Which solvable potential comes closest to the tanh-regularized Coulomb potential?

In the continuum in three dimensions, H = −½∇² + V(r) in atomic units, with V(r) = −tanh(0.02r)/r. With n radial nodes, bound the levels (n = 0, ℓ = 0), (n = 0, ℓ = 1), (n = 1, ℓ = 0) and (n = 2, ℓ = 0) by pointwise comparison with solvable potentials. Errors, in brackets, are relative to the binding energy.

Bounds are rounded outwards (lower ones down, upper ones up); bounds on U − W may have an extra margin. Errors and the gap come from the printed numbers.

Let U be V plus the centrifugal term. If U − W ≥ c everywhere, min–max puts each level above c plus W's level, and U − W ≤ c puts it below. Each c is proved in interval arithmetic, for rounded parameters. Only some of the forms tried are listed. On each side the last is the best, leaving aside any that barely improves on a simpler one. Errors are measured from the middle of the node count's interval.

For n = 0, ℓ = 0, U = −tanh(0.02r)/r, and a validated node count gives −0.01682022 < E < −0.01682021.
- The Coulomb form, W = ½[s(s − 1)/r² − b/r], has the level ½[−b²/(2n + 2s)²]. With s = 1 and b = 0.0923: W = −0.04615/r and U − W ≥ −0.016706, tightest at r ≈ 22. Adding ½[−(0.0923/2)²] ≈ −0.001065 gives E ≥ −0.01778 (5.7%).
- The Pöschl–Teller form, W = ½[α²s(s − 1)/sinh²(αr) − α²b(b + 1) sech²(αr)], has the level ½[−α²(b − s − 2n)²] if b > s + 2n. With α = 0.015, s = 1 and b = 9.75: W = −0.01179140625 sech²(0.015r) and U − W ≥ −0.0082108, tightest at r ≈ 37. Adding ½[−(0.015·8.75)²] ≈ −0.00861328 gives E ≥ −0.0168241 (0.023%).
- From below, the search found no gain from moving s away from 1 in the Coulomb form.
- The oscillator form, W = ½[s(s − 1)/r² + b²r²], has the level ½[b(4n + 2s + 1)]. With s = 1 and b = 0.00207: W = 0.00000214245r² and U − W ≤ −0.01982, tightest at r ≈ 27. Adding ½[0.00207·3] ≈ 0.003105 gives E ≤ −0.01671 (0.66%).
- Pöschl–Teller, with α = 0.011, s = 1 and b = 17.7: W = −0.020024895 sech²(0.011r) and U − W ≤ 0.0000993, tightest at r ≈ 26. Adding ½[−(0.011·16.7)²] ≈ −0.0168728 gives E ≤ −0.016773 (0.28%).
The gap is 0.30%. This is how far the two best curves lie from U:
r | 6.8 | 14 | 24 | 37 | 51
probability inside r | 2% | 15% | 48% | 85% | 98%
Pöschl–Teller, below | 0.0000028 | 0.0000039 | 0.0000035 | 7×10⁻⁹ | 0.0000163
Pöschl–Teller, above | 0.0000636 | 0.0000351 | 0.0000012 | 0.0000608 | 0.0003522

For n = 0, ℓ = 1, U = −tanh(0.02r)/r + 1/r², and a validated node count gives −0.014889 < E < −0.014888.
- Pöschl–Teller, with α = 0.015, s = 2 and b = 9.74: W = 0.000225/sinh²(0.015r) − 0.011768355 sech²(0.015r) and U − W ≥ −0.00983267, tightest at r = 0. Adding ½[−(0.015·7.74)²] ≈ −0.00674 gives E ≥ −0.0166 (11%).
- Coulomb, with s = 2 and b = 0.252: W = 1/r² − 0.126/r and U − W ≥ −0.013717, tightest at r ≈ 32. Adding ½[−(0.252/4)²] ≈ −0.001985 gives E ≥ −0.01571 (5.5%).
- The Morse form, W = ½[α²b²(e^(−2α(r − s)) − 2e^(−α(r − s)))], has the level ½[−α²(b − n − ½)²] if b > n + ½, on the whole line, which only lowers it. With α = 0.039, s = 26.4 and b = 2.76: W = 0.0057931848[e^(−0.078(r − 26.4)) − 2e^(−0.039(r − 26.4))] and U − W ≥ −0.011176, tightest at r ≈ 19 and 44. Adding ½[−(0.039·2.26)²] ≈ −0.0038843 gives E ≥ −0.01507 (1.2%).
- Kratzer, with s = 6.13 and b = 2.05: W = 15.72345/r² − 1.025/r and U − W ≤ 0.000016, tightest at r ≈ 33 and 1200. Adding ½[−(2.05/12.26)²] ≈ −0.013980 gives E ≤ −0.01396 (6.2%).
- Oscillator, with s = 2 and b = 0.00191: W = 1/r² + 0.00000182405r² and U − W ≤ −0.0195, tightest at r ≈ 36. Adding ½[0.00191·5] ≈ 0.004775 gives E ≤ −0.01472 (1.1%).
- The trigonometric Rosen–Morse form, W = ½[s(s − 1)α²/sin²(αr) − bα cot(αr)], has the level ½[−b²/(2n + 2s)² + α²(n + s)²] inside a wall at π/α. With α = 0.03, s = 2.75 and b = 0.301: W = 0.002165625/sin²(0.03r) − 0.004515 cot(0.03r) and U − W ≤ −0.016679, tightest at r ≈ 22 and 47. Adding ½[0.0825² − (0.301/5.5)²] ≈ 0.001906 gives E ≤ −0.01477 (0.80%).

For n = 1, ℓ = 0, U = −tanh(0.02r)/r, and a validated node count gives −0.0132999 < E < −0.0132998.
- Coulomb, with s = 1 and b = 0.252: W = −0.126/r and U − W ≥ −0.01372, tightest at r ≈ 32. Adding ½[−(0.252/4)²] ≈ −0.001985 gives E ≥ −0.0158 (19%).
- Morse, with α = 0.043, s = 8.63 and b = 3.23: W = 0.00964521605[e^(−0.086(r − 8.63)) − 2e^(−0.043(r − 8.63))] and U − W ≥ −0.01231, tightest at r ≈ 0 and 45. Adding ½[−(0.043·1.73)²] ≈ −0.00277 gives E ≥ −0.0151 (14%).
- Pöschl–Teller, with α = 0.015, s = 1 and b = 9.79: W = −0.01188383625 sech²(0.015r) and U − W ≥ −0.0081464, tightest at r ≈ 44. Adding ½[−(0.015·6.79)²] ≈ −0.0051867 gives E ≥ −0.013334 (0.26%).
- Trigonometric Rosen–Morse, with α = 0.033, s = 1.66 and b = 0.194: W = 0.0005965542/sin²(0.033r) − 0.003201 cot(0.033r) and U − W ≤ −0.015971, tightest at r ≈ 12 and 57. Adding ½[0.08778² − (0.194/5.32)²] ≈ 0.003188 gives E ≤ −0.01278 (3.9%).
- Oscillator, with s = 1 and b = 0.00176: W = 0.0000015488r² and U − W ≤ −0.019053, tightest at r ≈ 44. Adding ½[0.00176·7] ≈ 0.006160 gives E ≤ −0.01289 (3.1%).
- Pöschl–Teller, with α = 0.01, s = 1 and b = 19.4: W = −0.019788 sech²(0.01r) and U − W ≤ 0.000349, tightest at r ≈ 45. Adding ½[−(0.01·16.4)²] ≈ −0.013448 gives E ≤ −0.01309 (1.6%).

For n = 2, ℓ = 0, U = −tanh(0.02r)/r, and a validated node count gives −0.0105353 < E < −0.0105352.
- Coulomb, with s = 1 and b = 0.444: W = −0.222/r and U − W ≥ −0.01106, tightest at r ≈ 40. Adding ½[−(0.444/6)²] ≈ −0.00274 gives E ≥ −0.0138 (31%).
- Morse, with α = 0.031, s = 12.2 and b = 5.61: W = 0.01512234405[e^(−0.062(r − 12.2)) − 2e^(−0.031(r − 12.2))] and U − W ≥ −0.00808, tightest at r ≈ 0 and 76. Adding ½[−(0.031·3.11)²] ≈ −0.00465 gives E ≥ −0.0128 (21%).
- Pöschl–Teller, with α = 0.014, s = 0.99 and b = 11: W = −0.0000009702/sinh²(0.014r) − 0.012936 sech²(0.014r) and U − W ≥ −0.0070484, tightest at r ≈ 67. Adding ½[−(0.014·6.01)²] ≈ −0.0035398 gives E ≥ −0.010589 (0.51%).
- Oscillator, with s = 1 and b = 0.00145: W = 0.00000105125r² and U − W ≤ −0.017676, tightest at r ≈ 61. Adding ½[0.00145·11] ≈ 0.007975 gives E ≤ −0.00970 (7.9%).
- Trigonometric Rosen–Morse, with α = 0.023, s = 2.11 and b = 0.358: W = 0.00061948545/sin²(0.023r) − 0.004117 cot(0.023r) and U − W ≤ −0.013321, tightest at r ≈ 14 and 79. Adding ½[0.09453² − (0.358/8.22)²] ≈ 0.003520 gives E ≤ −0.00980 (7.0%).
- Pöschl–Teller, with α = 0.0093, s = 1 and b = 20.3: W = −0.01869870555 sech²(0.0093r) and U − W ≤ 0.000008, tightest at r ≈ 59 and ∞. Adding ½[−(0.0093·15.3)²] ≈ −0.010123 gives E ≤ −0.01011 (4.0%).

By these comparisons, the step from (n = 0, ℓ = 1) up to (n = 1, ℓ = 0) is between 0.00143 and 0.00198, which proves their order.